The anatomy of a DQG certificate for fumaronitrile (C₄H₂N₂), (6e, 6o)

The model geometry is planar C2h, with these bond lengths in Å: C1–N1, C4–N2 1.15; C1–C2, C3–C4 1.41; C2–C3 1.34; C2–H1, C3–H2 1.08. Angles: N1–C1–C2 180°, C3–C4–N2 180°, C1–C2–C3 122°, H1–C2–C3 122°. Dihedral: C1–C2–C3–C4 180°. H is the Coulomb Hamiltonian of 6 electrons in the 6 natural orbitals of a ¹Ag CASSCF/def2-SVP solution, with 17 inner orbitals (9 ag, 8 bu) kept full. This finite model is defined by its integrals in double precision, and its lower bounds say nothing about the continuum.

Orbitals (C2h labels; main atomic weights):
1 (au): π(C–N, C–C); C1/C4 2p 42%, N 2p 31%
2 (bg): π(C–N); C1/C4 2p 50%, N 2p 47%
3 (au): π(C2–C3); C2/C3 2p 68%, N 2p 27%
4 (bg): π*(C2–C3); C2/C3 2p 62%, N 2p 28%
5 (au): π*(C–N); C1/C4 2p 52%, N 2p 42%
6 (bg): π*(C–N, C–C); C1/C4 2p 40%, C2/C3 2p 35%

The determinant Φ with occupations |222000⟩ lies at −261.2841 hartree. E is H's lowest singlet eigenvalue, in millihartree (mEh) from there, and −E will be called the correlation energy. Which spin and symmetry blocks of the D, Q and G conditions carry the lower bound, and which squares hold its slack?

Energy bounds are rounded outwards (lower ones down, upper ones up). The gaps and percentages that follow come from the printed numbers, except the channels' shares in Φ and Ψ, which are rounded to add up to 100%.

⟨H⟩ is linear in the one- and two-electron density matrices (the moments), so its minimum under conditions that every state obeys is a lower bound, here certified in interval arithmetic. The minimizing moments are called the optimum. With annihilators a, occupations n = a†a and their total N, ⟨B†B⟩ ≥ 0 for any linear combination B of monomials aa (D), a†a† (Q) or a†a (G). For aaa (T1) or a†aa (T2), the three-electron terms cancel in ⟨B†B + BB†⟩ ≥ 0. T2′ is ⟨B†B + CC†⟩ ≥ 0, where C is of type a†aa and B adds single annihilators to it. The moments are spin-invariant, and obey the sum rules ⟨X(N − 6)⟩ = ⟨XS_z⟩ = 0 for X = 1 or a†a. So the 6 electrons form 6 singlet and 9 triplet pairs, as do the 6 holes. The singlet operators are P(p,q) = (a_p↑a_q↓ + a_q↑a_p↓)/√2, P(p,p) = a_p↑a_p↓ and C(p,q) = (a†_p↑a_q↑ + a†_p↓a_q↓)/√2, and the triplets are represented by R(p,q) = a_p↑a_q↑ and M(p,q) = a†_p↑a_q↓. Each condition thus splits into a singlet and a triplet channel, which are matrices with a row for each operator.

Full CI (92 ¹Ag functions) gives a state Ψ with the leading weights |222000⟩ 0.890, |220200⟩ 0.032, |121101⟩ 0.014, |211110⟩ 0.011, |112011⟩ 0.0086, |112110⟩ 0.0075 and occupations 1.947, 1.940, 1.887, 0.123, 0.057, 0.046. Ψ proves E ≤ −87.0973 and is numerically exact, so a lower bound's gap to that is its own slack. DQG gives E ≥ −90.60 in 0.2 s, a gap of 3.5027 mEh, or 4.0% of the correlation energy.

The multipliers found write H − L = Σ w B†B, with L the bound and w ≥ 0 in mEh, up to the sum rules and the spin average. So in Φ the squares add up to −L = 90.6 mEh. These are the largest, with the leading terms of each normalized B (all such details are uncertified).
block | terms of B that annihilate Φ | its other terms | w | ⟨B†B⟩ in Φ | product
G triplet Bu | 0.69 M(2,5) + 0.49 M(1,6) + 0.34 M(1,4) + … | −0.11 M(5,2) − 0.08 M(4,3) − 0.07 M(6,1) − 0.07 M(4,1) − 0.05 M(6,3) | 500 | 0.029 | 14.5
G triplet Bu | 0.53 M(3,4) − 0.50 M(3,6) − 0.41 M(1,4) + … | −0.16 M(4,3) + 0.07 M(6,3) + 0.06 M(4,1) − 0.06 M(6,1) − 0.03 M(5,2) | 369 | 0.038 | 14.0
G singlet Bu | 0.59 C(2,5) + 0.50 C(1,4) + 0.46 C(3,6) + … | 0.12 C(4,1) + 0.11 C(6,3) + 0.10 C(5,2) − 0.07 C(4,3) + 0.04 C(6,1) | 322 | 0.042 | 13.5
G triplet Ag | 0.60 M(1,5) + 0.60 M(2,6) + 0.35 M(2,4) + … | −0.09 M(5,1) − 0.09 M(6,2) − 0.08 M(4,2) − 0.06 M(5,3) | 500 | 0.026 | 13.0
That is 61% of the sum.

In Ψ they add up to the gap, and the bound would be exact if every B annihilated Ψ. These are the largest there.
block | terms of B that annihilate Φ | its other terms | w | ⟨B†B⟩ in Ψ | product
G singlet Bu | 0.44 C(5,6) + 0.40 C(1,2) + 0.39 C(4,5) + … | 0.05 C(4,3) + 0.02 C(5,2) + 0.02 C(6,1) + 0.01 C(4,1) + … | 1120 | 0.00038 | 0.426
G triplet Bu | 0.53 M(3,4) − 0.50 M(3,6) − 0.41 M(1,4) + … | −0.16 M(4,3) + 0.07 M(6,3) + 0.06 M(4,1) − 0.06 M(6,1) − 0.03 M(5,2) | 369 | 0.00068 | 0.251
G triplet Bu | 0.50 M(5,6) + 0.41 M(6,5) + 0.38 M(4,5) + … | 0.05 M(4,3) + 0.03 M(5,2) − 0.03 M(6,3) + 0.03 M(6,1) − 0.02 M(4,1) | 167 | 0.0014 | 0.234
D singlet Bu | 0.67 P(1,6) + 0.66 P(2,5) + 0.24 P(3,4) + … | −0.03 P(1,2) − 0.02 P(2,3) | 250 | 0.00088 | 0.220
That is 32% of the sum.

Each channel's share of those two sums, over all its squares before rounding, and the bound without it:
channel | rows | in Φ | in Ψ | E ≥ without it | factor on the gap
D singlet | 21 | 10% | 23% | −92.38 | ×1.51
D triplet | 15 | < 1% | 2% | −90.62 | ×1.01
Q singlet | 21 | 7% | 8% | −91.08 | ×1.14
Q triplet | 15 | < 1% | 3% | −90.62 | ×1.01
G singlet | 36 | 37% | 37% | −212.7 | ×35.9
G triplet | 36 | 46% | 27% | −94.92 | ×2.23

Without the G singlet, the optimum violates G, for example on orbitals 1 [π(C–N, C–C)], 2 [π(C–N)], 3 [π(C2–C3)], 4 [π*(C2–C3)], 5 [π*(C–N)] and 6 [π*(C–N, C–C)]. Take B₁ = a†₂↑a₁↑, B₂ = a†₃↑a₄↑ and B₃ = a†₅↓a₆↓.
rounded mean of | Ψ | optimum
B₁†B₁ = n₁↑(1−n₂↑) = n₁↑ − n₁↑n₂↑ | 0.029 | 0.162
B₂†B₂ = (1−n₃↑)n₄↑ = n₄↑ − n₃↑n₄↑ | 0.041 | 0.128
B₃†B₃ = (1−n₅↓)n₆↓ = n₆↓ − n₅↓n₆↓ | 0.022 | 0.090
B₁†B₂ = a†₁↑a₂↑a†₃↑a₄↑ = a†₁↑a†₃↑a₄↑a₂↑ | 0.000 | −0.155
B₁†B₃ = a†₁↑a₂↑a†₅↓a₆↓ = a†₁↑a†₅↓a₆↓a₂↑ | −0.011 | −0.171
B₂†B₃ = a†₄↑a₃↑a†₅↓a₆↓ = a†₄↑a†₅↓a₆↓a₃↑ | 0.000 | −0.123
For B = B₁ + B₂ + B₃, the last column gives ⟨B†B⟩ = 0.162 + 0.128 + 0.090 − 2×0.155 − 2×0.171 − 2×0.123 = −0.518, against 0.070 in Ψ.

Without the G triplet, the optimum violates G, for example on orbitals 1 [π(C–N, C–C)], 2 [π(C–N)] and 4 [π*(C2–C3)]. Take B₁ = a†₂↑a₁↓, B₂ = a†₁↑a₄↓ and B₃ = a†₁↑a₂↓.
rounded mean of | Ψ | optimum
B₁†B₁ = n₁↓(1−n₂↑) = n₁↓ − n₁↓n₂↑ | 0.0209 | 0.0121
B₂†B₂ = (1−n₁↑)n₄↓ = n₄↓ − n₁↑n₄↓ | 0.0093 | 0.0100
B₃†B₃ = (1−n₁↑)n₂↓ = n₂↓ − n₁↑n₂↓ | 0.0171 | 0.0071
B₁†B₂ = a†₁↓a₂↑a†₁↑a₄↓ = −a†₁↑a†₁↓a₄↓a₂↑ | −0.0007 | 0.0051
B₁†B₃ = a†₁↓a₂↑a†₁↑a₂↓ = −a†₁↑a†₁↓a₂↓a₂↑ | −0.0093 | −0.0087
B₂†B₃ = (1 − n₁↑)a†₄↓a₂↓ | −0.0004 | 0.0021
For B = 2B₁ − B₂ + 2B₃, the last column gives ⟨B†B⟩ = 4×0.0121 + 0.0100 + 4×0.0071 − 4×0.0051 − 8×0.0087 − 4×0.0021 = −0.0116, against 0.0913 in Ψ.

Without the D singlet, the optimum violates D, for example on orbitals 3 [π(C2–C3)], 4 [π*(C2–C3)] and 6 [π*(C–N, C–C)]. Take B₁ = a₃↓a₃↑, B₂ = a₄↓a₄↑ and B₃ = a₆↓a₆↑.
rounded mean of | Ψ | optimum
B₁†B₁ = n₃↑n₃↓ | 0.9266 | 0.9323
B₂†B₂ = n₄↑n₄↓ | 0.0414 | 0.0434
B₃†B₃ = n₆↑n₆↓ | 0.0059 | 0.0068
B₁†B₂ = a†₃↑a†₃↓a₄↓a₄↑ | −0.1744 | −0.1891
B₁†B₃ = a†₃↑a†₃↓a₆↓a₆↑ | −0.0412 | −0.0638
B₂†B₃ = a†₄↑a†₄↓a₆↓a₆↑ | 0.0116 | 0.0037
For B = B₁ + 3B₂ + 3B₃, the last column gives ⟨B†B⟩ = 0.9323 + 9×0.0434 + 9×0.0068 − 6×0.1891 − 6×0.0638 + 18×0.0037 = −0.0667, against 0.2675 in Ψ.

Without the Q singlet, the optimum violates Q, for example on orbitals 2 [π(C–N)], 3 [π(C2–C3)] and 4 [π*(C2–C3)]. Take B₁ = a†₄↑a†₄↓, B₂ = a†₃↑a†₃↓ and B₃ = a†₂↑a†₂↓.
rounded mean of | Ψ | optimum
B₁†B₁ = (1−n₄↑)(1−n₄↓) = 1 − n₄↑ − n₄↓ + n₄↑n₄↓ | 0.918 | 0.919
B₂†B₂ = (1−n₃↑)(1−n₃↓) = 1 − n₃↑ − n₃↓ + n₃↑n₃↓ | 0.040 | 0.044
B₃†B₃ = (1−n₂↑)(1−n₂↓) = 1 − n₂↑ − n₂↓ + n₂↑n₂↓ | 0.014 | 0.006
B₁†B₂ = a₄↓a₄↑a†₃↑a†₃↓ = a†₃↑a†₃↓a₄↓a₄↑ | −0.174 | −0.182
B₁†B₃ = a₄↓a₄↑a†₂↑a†₂↓ = a†₂↑a†₂↓a₄↓a₄↑ | −0.050 | −0.073
B₂†B₃ = a₃↓a₃↑a†₂↑a†₂↓ = a†₂↑a†₂↓a₃↓a₃↑ | 0.010 | 0.004
For B = B₁ + 3B₂ + 4B₃, the last column gives ⟨B†B⟩ = 0.919 + 9×0.044 + 16×0.006 − 6×0.182 − 8×0.073 + 24×0.004 = −0.169, against 0.298 in Ψ.

Dropping a single symmetry block of G gives these lower bounds, and factors on the gap.
symmetry | rows | singlet | triplet
Ag | 18 | −105.35 (×5.21) | −91.89 (×1.37)
Bu | 18 | −210.7 (×35.3) | −94.24 (×2.04)

Adding three-index channels to DQG, one at a time:
added | rows | E ≥ | gap closed | seconds
T1 doublet | 70 | −87.560 | 87% | 0.3
T1 quartet | 20 | −90.04 | 16% | 0.2
T2′ doublet | 222 | −87.1251 | 99.2% | 0.9
T2′ quartet | 90 | −87.769 | 81% | 0.2
all four | 402 | −87.1245 | 99.2% | 1